Three lower bounds compared for a quadratic-plus-quartic potential in three dimensions

(a) A particle in three dimensions has H = −∇² + V with V = r⁴ + r²/2 (ħ²/2m = 1). E₀ is its lowest energy. Bound E₀ by a solvable potential, by a factorization and by Temple's inequality.
(b) As in (a), with V = r⁴ + r².

Bounds are rounded outwards (lower ones down, upper ones up), and energy variances are rounded up. Gaps, percentages and ratios of misses come from the rounded numbers as printed.

(a) The ground state has no node, so work among radial states. Here ∇²ψ = ψ″ + 2ψ′/r, with weight r².

The harmonic potential V₀ = 9r²/4 has levels eₙ = (3/2)(4n + 3). Since
  V − V₀ + 49/64 = r⁴ − 7r²/4 + 49/64 = (r² − 7/8)² ≥ 0
min–max gives E₀ ≥ 9/2 − 49/64 = 239/64.

For real W(r), integrating ‖ψ′ + Wψ‖² by parts gives H = A†A + U, with A = d/dr + W and U = V + div W − W², where div W = W′ + 2W/r (it is enough to treat ψ that vanish near r = 0). As A†A ≥ 0, E₀ ≥ inf U, and a number lies under U if the difference can be written with no negative term. With W = br² + ar, U = (1 − b²)r⁴ − 2abr³ + (1/2 − a²)r² + 4br + 3a, and inf U is largest near a = 1.34 and b = 0.322. For W = r²/3 + 4r/3,
  div W = 4r/3 + 4 and W² = r⁴/9 + 8r³/9 + 16r²/9
  U = 8r⁴/9 − 8r³/9 − 23r²/18 + 4r/3 + 4
  U − 4 = 8r⁴/9 − 8r³/9 − 23r²/18 + 4r/3 = (8/9)r²(r − 5/4)² + (4/3)r(r − 1)² ≥ 0
so E₀ ≥ 4.

Let E₁ be the next level in this sector. The harmonic potential V₀ = 4r² has levels eₙ = 2(4n + 3). Since
  V − V₀ + 25/8 = r⁴ − 7r²/2 + 25/8 = (r² − 7/4)² + 1/16 ≥ 0
min–max gives E₁ ≥ 14 − 25/8 = 87/8. If E₁ ≥ ρ, then (H − E₀)(H − ρ) ≥ 0, so a state of mean energy η < ρ and variance σ² gives Temple's bounds η − σ²/(ρ − η) ≤ E₀ ≤ η.

For ψ = (1 + 2r²/3)φ with φ = e^(−5r²/4), (H − 4)ψ = (2r⁶/3 − 17r⁴/6 + 13r²/4 − 1/2)φ. Averaging over the normalized φ², ⟨rⁿ⁺²⟩/⟨rⁿ⟩ = (n + 3)/5, so ⟨r²⟩ = 3/5, ⟨r⁴⟩ = 3/5, ⟨r⁶⟩ = 21/25, ⟨r⁸⟩ = 189/125, ⟨r¹⁰⟩ = 2079/625 and ⟨r¹²⟩ = 27027/3125. Then
  ‖ψ‖² = ⟨4r⁴/9 + 4r²/3 + 1⟩ = 4/15 + 4/5 + 1 = 31/15
  (ψ, (H − 4)ψ) = ⟨4r⁸/9 − 11r⁶/9 − 2r⁴/3 + 35r²/12 − 1/2⟩ = 84/125 − 77/75 − 2/5 + 7/4 − 1/2 = 743/1500
  ‖(H − 4)ψ‖² = ⟨4r¹²/9 − 34r¹⁰/9 + 445r⁸/36 − 229r⁶/12 + 643r⁴/48 − 13r²/4 + 1/4⟩ = 12012/3125 − 7854/625 + 1869/100 − 1603/100 + 643/80 − 39/20 + 1/4 = 13747/50000
so η = 4 + (743/1500)/(31/15) = 13143/3100 and σ² = (13747/50000)/(31/15) − (743/3100)² < 0.0756. Thus E₀ ≥ 13143/3100 − 0.0756/(87/8 − 13143/3100) > 4.2282.

So 4.2282 ≤ E₀ ≤ 4.2397, a gap of 0.27% of the zero-point energy. Numerically (uncertified) E₀ ≈ 4.23676. On the same scale the lower bounds 3.7343, 4.0000 and 4.2282 miss it by 12%, 5.6% and 0.20%, and the upper by 0.069%. Here Temple's inequality comes 0.23676/0.00856 ≈ 28 times closer than the factorization.

(b) The harmonic potential V₀ = 25r²/9 has levels eₙ = (5/3)(4n + 3). Since
  V − V₀ + 64/81 = r⁴ − 16r²/9 + 64/81 = (r² − 8/9)² ≥ 0
min–max gives E₀ ≥ 5 − 64/81 = 341/81.

With W = kr² + br + a, U = (1 − k²)r⁴ − 2bkr³ + (−2ak − b² + 1)r² + (4k − 2ab)r + 3b − a² + 2a/r, and inf U is largest near a = 0.129, b = 1.09 and k = 0.590. For W = 3r²/5 + 27r/25 + 13/100,
  div W = 12r/5 + 81/25 + 13/(50r) and W² = 9r⁴/25 + 162r³/125 + 1653r²/1250 + 351r/1250 + 169/10000
  U = 16r⁴/25 − 162r³/125 − 403r²/1250 + 2649r/1250 + 32231/10000 + 13/(50r)
  r(U − 459/100) = 16r⁵/25 − 162r⁴/125 − 403r³/1250 + 2649r²/1250 − 13669r/10000 + 13/50 = (r − 9/20)²[(r − 5/4)²(16r/25 + 151/200) + (1/8)(r − 17/20)² + 1/200] + 67r/20000 + 29/16000 ≥ 0
so E₀ ≥ 459/100 = 4.59.

The harmonic potential V₀ = 4r² has levels eₙ = 2(4n + 3). Since
  V − V₀ + 9/4 = r⁴ − 3r² + 9/4 = (r² − 3/2)² ≥ 0
min–max gives E₁ ≥ 14 − 9/4 = 47/4.

For ψ = φ = e^(−r²), (H − 6)ψ = (r⁴ − 3r²)φ. Averaging over the normalized φ², ⟨rⁿ⁺²⟩/⟨rⁿ⟩ = (n + 3)/4, so ⟨r²⟩ = 3/4, ⟨r⁴⟩ = 15/16, ⟨r⁶⟩ = 105/64 and ⟨r⁸⟩ = 945/256. Then
  (ψ, (H − 6)ψ) = ⟨r⁴ − 3r²⟩ = 15/16 − 9/4 = −21/16
  ‖(H − 6)ψ‖² = ⟨r⁸ − 6r⁶ + 9r⁴⟩ = 945/256 − 315/32 + 135/16 = 585/256
so η = 6 − 21/16 = 75/16 and σ² = 585/256 − (21/16)² = 9/16. Thus E₀ ≥ 75/16 − (9/16)/(47/4 − 75/16) = 8331/1808 > 4.607.

So 4.607 ≤ E₀ ≤ 4.688, a gap of 1.7% of the zero-point energy. Numerically (uncertified) E₀ ≈ 4.6488. On the same scale the lower bounds 4.209, 4.590 and 4.607 miss it by 9.5%, 1.3% and 0.90%, and the upper by 0.84%. Here Temple's inequality comes 0.0588/0.0418 ≈ 1.4 times closer than the factorization.